Bounds on ground-state correlations in the extended Hubbard model on the chain at n = 2/3

Spin-½ electrons move on an infinite one-dimensional lattice. The bonds are j–(j+1). Each site has two bonds.

  H = Σ_bonds [−t T_ij + V n_i n_j] + Σ_sites U d_i,

with T_ij = Σ_σ (c†_iσ c_jσ + h.c.), n_i = n_i↑ + n_i↓ and d_i = n_i↑ n_i↓. Here t = 1, V = 0.5 and U = 5. There are n = 2/3 electrons per site, and e is the ground-state energy per site. What can be proved about ⟨d_0⟩ and ⟨T_01⟩ and about other local means, in any ground state averaged over the translations and point symmetries of H?

Bounds and proved ranges are rounded outwards (lower ends down, upper ends up), and a tiny safety margin can shift even round values. Percentages and ratios come from the printed numbers.

Averaging also over spin rotations changes none of the means bounded here. The state's expectation values (moments) have the given density, and obey four more kinds of constraint. Minimizing and maximizing a mean over all symmetric moments that do so is a semidefinite program, whose dual certifies the range.

Positivity: ⟨O†O⟩ ≥ 0 for every O on one bond, and for all linear combinations of the following. Operators are taken from windows: those of radius 0 to 7, counted in bonds, around the site 0 hold 1, 3, 5, 7, 9, 11, 13 and 15 sites. The largest supplies c_i; b_i. That of radius 6 supplies S_i; {n_i, n_i²}; c_i c_i; c†_i c_j; c_i c_j; ñ_i c_j; S_i c_j; c†_i c_j c_j; S_i S_j. Here a pair i, j is a bond; ñ_i = n_i − 1; b_iσ = (2n_i,−σ − 1)c_iσ; S is the spin. Adjoints and all spin components are included. These involve 670 moments and give e ≥ −0.6596.

Energy: a ground state lies below every trial state. Uncorrelated sites, filled at random so as to minimize just the on-site terms, have energy 2/9. A Hartree–Fock state in a tripled cell (local spins up to 0.34, hardly any net spin, densities that differ by up to 0.20 on equivalent sites) gives e ≤ −0.4868. Matrix-product states of bond dimension 16, 40 and 100 give e ≤ −0.6096, −0.6130 and −0.6136. So the moments' energy is held below −0.6136.

Stationarity: ⟨[H, O]⟩ = 0 for every number-conserving O. A search among O of low degree gave four independent equations with no new moments, raising the bound to −0.6541.

Stability: the state is a ground state of H − μN for some chemical potential μ, so ⟨O†[H − μN, O]⟩ ≥ 0. This is imposed for linear combinations of one-site operators from the window of radius 6. Since μ is unknown, they have to conserve N. For Hermitian O it is the sum rule ⟨[O, [H, O]]⟩ ≥ 0, and with X_ij = Σ_σ (c†_iσ c_jσ + h.c.) n_i,−σ:
  O = d_0 gives 2⟨X_01⟩ ≥ 0;
  O = n_0 gives 2⟨T_01⟩ ≥ 0.

The table has the proved ranges as constraints are added, and then as some are weakened again.
constraints | ⟨d_0⟩ | ⟨T_01⟩ | seconds
single bonds and energy | 0.0013 to 0.1241 | 0.785 to 1.334 | <0.1
positivity and energy | 0.0079 to 0.0598 | 0.821 to 1.061 | 5
+ stationarity | 0.0216 to 0.0461 | 0.885 to 1.011 | 5
+ stability | 0.0216 to 0.0461 | 0.885 to 1.011 | 5
all four, with the mean-field ceiling −0.4868 | 0.0069 to 0.0694 | 0.690 to 1.016 | 5
no energy ceiling | 0.0000 to 0.3334 | −0.001 to 1.016 | 4
no energy ceiling and no stability | 0.0000 to 0.3334 | −1.000 to 1.016 | 5
For ⟨d_0⟩, stationarity narrows the range by 53%. With no ceiling it is 14 times as wide. For ⟨T_01⟩, stationarity narrows the range by 48%. With no ceiling it is 8.1 times as wide, and there stability cuts 50% of the range.

With all constraints, and P_ij = c†_i↑ c†_i↓ c_j↓ c_j↑ + h.c., the proved ranges are these, beside uncertified values.
mean | bonds apart | proved range | best trial state | mean field
⟨d_0⟩ | 0 | 0.0216 to 0.0461 | 0.0351 | 0.0541
⟨T_01⟩ | 1 | 0.885 to 1.011 | 0.957 | 0.907
⟨T_02⟩ | 2 | 0.200 to 0.549 | 0.436 | 0.337
⟨T_03⟩ | 3 | −0.247 to 0.175 | −0.004 | 0.000
⟨T_04⟩ | 4 | −0.384 to 0.139 | −0.204 | −0.086
⟨S_0·S_1⟩ | 1 | −0.190 to −0.095 | −0.157 | −0.098
⟨S_0·S_2⟩ | 2 | −0.217 to 0.099 | −0.057 | −0.040
⟨S_0·S_3⟩ | 3 | −0.207 to 0.227 | 0.026 | 0.059
⟨S_0·S_4⟩ | 4 | −0.238 to 0.235 | −0.015 | −0.030
⟨n_0 n_1⟩ | 1 | 0.286 to 0.367 | 0.335 | 0.298
⟨n_0 n_2⟩ | 2 | 0.350 to 0.516 | 0.429 | 0.425
⟨n_0 n_3⟩ | 3 | 0.336 to 0.547 | 0.441 | 0.452
⟨n_0 n_4⟩ | 4 | 0.328 to 0.552 | 0.439 | 0.438
⟨P_01⟩ | 1 | 0.015 to 0.068 | 0.045 | 0.067
⟨P_02⟩ | 2 | −0.035 to 0.052 | 0.008 | 0.013
⟨P_03⟩ | 3 | −0.050 to 0.046 | −0.003 | −0.001

The sign of the spin correlation is antiferromagnetic for ⟨S_0·S_1⟩, and left open for ⟨S_0·S_2⟩, ⟨S_0·S_3⟩ and ⟨S_0·S_4⟩. The ranges exclude the mean-field value of ⟨d_0⟩. The energy itself is known to 4.8% of the 0.8358 gained over the uncorrelated sites: −0.6541 ≤ e ≤ −0.6136.